A renormalized lower bound for a spin-½ chain with XZX, X and Z terms

Each site n ∈ ℤ has a spin ½, with Pauli matrices Xₙ, Yₙ, Zₙ, and

H = Σₙ [XₙZₙ₊₁Xₙ₊₂ + 0.75 (Xₙ + Zₙ)].

Bound the ground-state energy per site, e, by consistent marginals that a matrix-product tensor compresses.

Bounds are rounded outwards (lower ones down, upper ones up). Gaps come from the printed numbers.

Take the matrix-product state with A(↑) = [[−4, 3], [−3, −3]] and A(↓) = [[8, 1], [−1, −4]]. On the entries 11, 12, 22 of a symmetric M, its transfer map M → ΣAMAᵀ is [[80, −8, 10], [4, −30, −13], [10, 26, 25]], with leading eigenvalue 81.71. Contracting with the left and right fixed points [[0.845, −0.012], [−0.012, 0.155]] and [[0.845, 0.012], [0.012, 0.155]] (shown rounded) gives ⟨XₙZₙ₊₁Xₙ₊₂⟩ = −0.63043, ⟨Xₙ⟩ = −0.70692 and ⟨Zₙ⟩ = −0.55002, so e ≤ −1.5731. Bond dimension χ = 16 gives e ≤ −1.574659. The best product state found has −1.435125, which puts the correlation energy at about 0.139534. Gaps to −1.574659, in brackets below, are fractions of that.

Minimizing the energy over density matrices of a window whose left and right marginals agree gives e ≥ −1.595 on 3 sites (15%), −1.587 on 4 (8.8%), −1.5759 on 5 (0.89%), −1.5759 on 6 (0.89%) and −1.57482 on 7 (0.12%), the last in 2 s.

Beyond six sites, keep only ω = (1⊗W⊗1)ρ(1⊗W⊗1)ᵀ, of side 4χ², where W sends the inner spins to the product of their matrices: ↑↑ → [[7, −21], [21, 0]], ↑↓ → [[−35, −16], [−21, 9]], ↓↑ → [[−35, 21], [16, 9]], ↓↓ → [[63, 4], [−4, 15]], and so on. If R and L multiply in one more spin's matrix on the right and on the left, the next length's ω′ ⪰ 0 has tr_right ω′ = (1⊗R)ω(1⊗R)ᵀ and tr_left ω′ = (L⊗1)ω(L⊗1)ᵀ. The true state meets all these conditions whatever the tensor, so each entry below is a lower bound on e. A column ends when it stalls, closes the gap or grows costly.

sites | side of ρ | the tensor above | a χ = 3 tensor with energy −1.574589 | a χ = 4 tensor with energy −1.574657
8 | 256 | −1.57482 (0.12%), 0.2 s | −1.57482 (0.12%), 0.6 s | −1.57482 (0.12%), 4 s
12 | 4096 | −1.574687 (0.020%), 0.3 s | −1.574678 (0.014%), 2 s | −1.574664 (0.0036%), 13 s
16 | 65536 | −1.574685 (0.019%), 0.4 s | −1.574676 (0.012%), 3 s | −1.574660 (0.00072%), 26 s
24 | 2²⁴ | −1.574685 (0.019%), 0.8 s | −1.574676 (0.012%), 5 s | not run

Compression leaves a gap of 0.000001 at best in this table, 161 times smaller than the 0.000161 of seven full sites. A random χ = 2 tensor gives −1.574697 (0.027%) on 12 sites. Altogether −1.574660 ≤ e ≤ −1.574659. The lower bound comes from the table's entry for 16 sites and χ = 4, and the upper from the state with χ = 16, by separate certificates that are not printed.

uncertified mean | optimum on 16 sites, χ = 4 | a trial state of large χ
XₙZₙ₊₁Xₙ₊₂ | −0.6427 | −0.6427
Xₙ | −0.6986 | −0.6986
Zₙ | −0.5440 | −0.5440